Bounds on the magnetization curve of the spin-1/2 Heisenberg antiferromagnet on a partly diamond-decorated star lattice, J = (1/5, 1/5, 1)

Spins 1/2 sit on the infinite star lattice with each bond of one kind replaced by a bonded pair of sites, each joined to both its ends. Its 2D cell has twelve sites (A1 to A6, B1 to B6), and A5(−1,0) is A5 shifted by (−1,0) cells. Each cell's 21 bonds form three symmetry classes:
class 1, J₁ = 1/5: A1–A2, A1–A3, A2–A3, A4–A5(−1,0), A4–A6(−1,1), A5–A6(0,1) (original bonds, making triangles)
class 2, J₂ = 1/5: A1–B5, A1–B6, A2–B1, A2–B2, A3–B3, A3–B4, A4–B3, A4–B4, A5–B1, A5–B2, A6–B5, A6–B6 (making squares)
class 3, J₃ = 1: B1–B2, B3–B4, B5–B6 (making dimers)
H = Σ J Sᵢ·Sⱼ − h Σ Sᶻᵢ counts each bond once, with ħ = 1. Bound the ground-state energy per site e at every h ≥ 0, and the field h* at which all spins become polarized.

Decimal bounds are rounded outwards (lower ones down, upper ones up), the cone's coefficient of sin²θ up and its highest h down. Nonzero gaps and the trial energy's size come from the rounded bounds.

Let c₁, c₂, c₃ be the mean of ⟨S·S⟩ over each class, and m that of ⟨Sᶻ⟩, which by site letter is m = (1/2)m(A) + (1/2)m(B). Then e = (1/10)c₁ + (1/5)c₂ + (1/4)c₃ − hm. A piece with total spin T has Tᶻ ≤ T, so any rising line under its levels, plotted against T, is an operator inequality in Tᶻ. Averaged over the piece's symmetry copies, it holds for these means in any state. S₁, S₂, … are a piece's spins as listed, and a sum of spins shares its letter with its quantum number.

The bond A1–A2 has levels −3/4, 1/4 at T = 0, 1, so c₁ ≥ max[−3/4, 2m(A) − 3/4].
The bond A1–B5 likewise gives c₂ ≥ max[−3/4, m(A) + m(B) − 3/4].
The bond B1–B2 likewise gives c₃ ≥ max[−3/4, 2m(B) − 3/4].
(a) On the triangle {A5, B1, B2}, T = S₁+S₂+S₃ gives S₁·S₂ + S₁·S₃ + S₂·S₃ = (1/2)T(T+1) − 9/8. Its lowest level for each T is −3/4, 3/4 at T = 1/2, 3/2, and Tᶻ averages to m(A) + 2m(B). So
  2c₂ + c₃ ≥ max[−3/4, (3/2)m(A) + 3m(B) − 3/2].
(b) The triangle {A1, A2, A3} has the levels of (a), and Tᶻ averages to 3m(A). So
  3c₁ ≥ max[−3/4, (9/2)m(A) − 3/2].

Minimizing e under these, with c₁ ≤ 1/4, c₂ ≤ 1/4, c₃ ≤ 1/4, |m(A)| ≤ 1/2 and |m(B)| ≤ 1/2, gives a broken line:
h | optimal c₁, c₂, c₃ | optimal m(A), m(B) | e ≥
0 to 3/10 | −1/4, 0, −3/4 | 1/6, 0 | −17/80 − (1/12)h
3/10 to 6/5 | 1/4, 0, −3/4 | 1/2, 0 | −13/80 − (1/4)h
above 6/5 | 1/4, 1/4, 1/4 | 1/2, 1/2 | 11/80 − (1/2)h
As e is concave in h, and its slope is at least −1/2, only the corners need proof, each by a positive combination of the inequalities:
  h = 0: e = (3/20)c₃ + (1/10)(2c₂ + c₃) + (1/10)c₁ ≥ −9/80 − 3/40 − 1/40 = −17/80
  h = 3/10: e = (3/40)c₃ + (3/40)(c₃ − 2m(B)) + (1/10)(2c₂ + c₃) + (1/20)(2c₁ − 3m(A)) ≥ −9/160 − 9/160 − 3/40 − 1/20 = −19/80
  h = 6/5: e = (1/4)(−m(A)) + (1/10)(c₁ − 2m(A)) + (3/20)(c₃ − 2m(B)) + (1/20)(4c₂ + 2c₃ − 3m(A) − 6m(B)) ≥ −1/8 − 3/40 − 9/80 − 3/20 = −37/80

Trial states give upper bounds. In the cone state the spins have azimuth 0° at A1, 240° at A2, 120° at A3, 120° at A4, 230° at A5, 10° at A6, 340° at B1, 135° at B2, 220° at B3, 15° at B4, 265° at B5, 110° at B6, advancing by 230° and 100° per cell along the axes, and one polar angle θ. So e ≤ −0.0799 sin²θ + (11/80) cos²θ − (1/2)h cos θ, which is least at cos θ ≈ 1.150 h, up to 1.
State 1 has each class-3 bond at its lowest level with T = Tᶻ = 0, and the other spins up: c₁ = 1/4, c₂ = 0, c₃ = −3/4 and m = 1/4, so e ≤ −13/80 − (1/4)h.
State 2 has all spins up: c₁ = 1/4, c₂ = 1/4, c₃ = 1/4 and m = 1/2, so e ≤ 11/80 − (1/2)h.

The pieces are added one at a time below. Gaps are relative to 0.162, the size of the trial energy at h = 0. The last column is what the inequalities allow once e is at most the trial energy, before that is rounded.
h | e ≥ from bonds | with (a) | with (b) | e ≤ | gap | m over its saturated value
0 | −0.413 | −0.263 | −0.213 | −0.162 (state 1) | 31% | ≤ 0.50
0.2 | −0.413 | −0.263 | −0.230 | −0.212 (state 1) | 11% | ≤ 0.50
0.4 | −0.413 | −0.263 | −0.263 | −0.262 (state 1) | 0% (both are −21/80) | 1/2
0.6 | −0.413 | −0.313 | −0.313 | −0.312 (state 1) | 0% (both are −5/16) | 1/2
0.8 | −0.413 | −0.363 | −0.363 | −0.362 (state 1) | 0% (both are −29/80) | 1/2
1 | −0.463 | −0.413 | −0.413 | −0.412 (state 1) | 0% (both are −33/80) | 1/2

For 3/10 < h < 6/5 the lower bound meets state 1, which proves a magnetization plateau at m = 1/4, or 1/2 of saturation. Above h = 6/5 the lower bound equals the polarized state's energy, so h* ≤ 6/5 = 1.2. The cone is lower than that state up to h = 0.869. Small tilts εu, with u = 0, 0, 0, 0, 0, 0, 0, 0, 0, 0, 1, −1 on A1, A2, A3, A4, A5, A6, B1, B2, B3, B4, B5, B6, do better. As Σ(uᵢ − uⱼ)² is 0, 4 and 4 by class, they change a cell's energy by ε²/2 times hΣSᵢuᵢ² − ΣJSᵢSⱼ(uᵢ − uⱼ)² = h − 6/5, which is negative for h < 6/5. So h* = 6/5 exactly.